Magnetization steps of spins 1/2 on a sawtooth ring of 8 triangles

All 16 sites have spin s = 1/2. H = Σ J Sᵢ·Sⱼ over 24 bonds:
J = 1 on the path 1–2–…–16, 1–3, 1–15, 1–16, 3–5, 5–7, 7–9, 9–11, 11–13, 13–15
Bound the lowest energy E(S) of each total spin. With M the total Sᶻ, which M are provably the ground state's in H − hM?

Bounds on E(S) are rounded outwards (lower ones down, upper ones up). Gaps, steps and percentages come from the printed numbers.

The polarized state has E(8) = 24×0.25 = 6. A magnon Σ uᵢS⁻ᵢ lowers this by ε if εuᵢ = Σⱼ J sⱼ(uᵢ − uⱼ). Here Σⱼ J sⱼ is 2 on {1,3,5,7,9,11,13,15} and 1 on {2,4,6,8,10,12,14,16}, which leads to ε(ε − 1)(ε − 2)(ε − 3)(ε² − 3ε + 3/2)²(ε⁴ − 6ε³ + (23/2)ε² − (15/2)ε + 9/8)² = 0. The largest ε is 3. Magnons are bosons whose hard cores and SᶻSᶻ repulsion (J > 0) only raise the energy, so E(8 − k) ≥ 6 − 3k, and ε is the saturation field. A mode with this ε has u = 1 on {1,5,9,13} and −1 on {3,7,11,15}, and 0 elsewhere.

For S = 5, split H − 3M into solvable pieces and their symmetry images, whose minima add up to a lower bound. S(A) sums the spins on the sites A. M′ is a piece's own M:
  0.5 S(1,2,3)² − 1.5M′ is least at spin 1/2: 0.5×0.75 − 1.5×(1/2) = −0.375 [8 images]
The pieces' fields total 2×1.5 = 3 on 1, 3, 5, 7, 9, 11, 13, 15; 1.5 on 2, 4, 6, 8, 10, 12, 14, 16. The field missing on single spins costs at most 8×1.5×(1/2) = 6. Subtract the squares' s(s+1) terms, 9. The sum is −8×0.375 − 6 − 9 = −18, so at M = S, E(S) ≥ −18 + 3S.

A moment bound minimizes ⟨H⟩ requiring only ⟨O†O⟩ ≥ 0 for spin polynomials O of a given degree (at degree 3, scalars and vectors on connected sites), and that S² acts as S(S+1) in the moments used. From degree 2 it also uses two facts about a sector's lowest state: ⟨[H, Sᵢ·Sⱼ×Sₖ]⟩ = 0, and ⟨[O, [H, O]]⟩ ≥ 0 for O = Σ c Sᵢ·Sⱼ. At S = 5 the sizes are 12 (<0.1 s), 394 (0.9 s) and 882 (2 s) moments. Certified bounds on E(S), with the pieces retuned for each S:
S | multiplets | magnons ≥ | pieces ≥ | degree 1 ≥ | degree 2 ≥ | degree 3 ≥ | trial ≤
7 | 15 | 3.000 | 3.000 | −4.962 | 2.996 | 2.999 | 3.000
6 | 104 | 0.000 | 0.000 | −6.725 | 0.055 | 0.149 | 0.159
5 | 440 | −3.000 | −3.000 | −7.987 | −2.457 | −2.328 | −2.294
4 | 1260 | −6.000 | −6.000 | −8.746 | −4.258 | −4.160 | −4.098
3 | 2548 | −9.000 | −6.000 | −9.001 | −5.275 | −5.024 | −4.908
2 | 3640 | −12.000 | −6.000 | −9.001 | −5.784 | −5.540 | −5.410
1 | 3432 | −15.000 | −6.000 | −9.001 | −5.963 | −5.854 | −5.754
0 | 1430 | −18.000 | −6.000 | −9.001 | −6.001 | −6.001 | −5.999

Relative to the spectrum's width, about 6 + 5.999 = 11.999, the worst gaps to the trial energies are 100% for magnons (at S = 0), 16% for pieces (at S = 4), 66% for degree 1 (at S = 7), 3.1% for degree 2 (at S = 2) and 1.1% for degree 3 (at S = 2).

M = S is lowest wherever its trial energy − hS is below the lower bound − hS′ of every other spin S′. That proves these steps below saturation:
  M = 0 between h = 0 and −5.854 + 5.999 = 0.145
  M = 3 between h = −4.908 + 5.54 = 0.632 and −4.16 + 4.908 = 0.748
  M = 4 between h = −4.098 + 5.024 = 0.926 and −2.328 + 4.098 = 1.77
  M = 5 between h = −2.294 + 4.16 = 1.866 and 0.149 + 2.294 = 2.443
  M = 6 between h = 0.159 + 2.328 = 2.487 and 3 − 0.159 = 2.841
  M = 7 between h = 3 − 0.149 = 2.851 and 6 − 3 = 3
The widest of these, at 1/2 of the full M, spans 28% of the saturation field. The table leaves M = 1 and 2 undecided.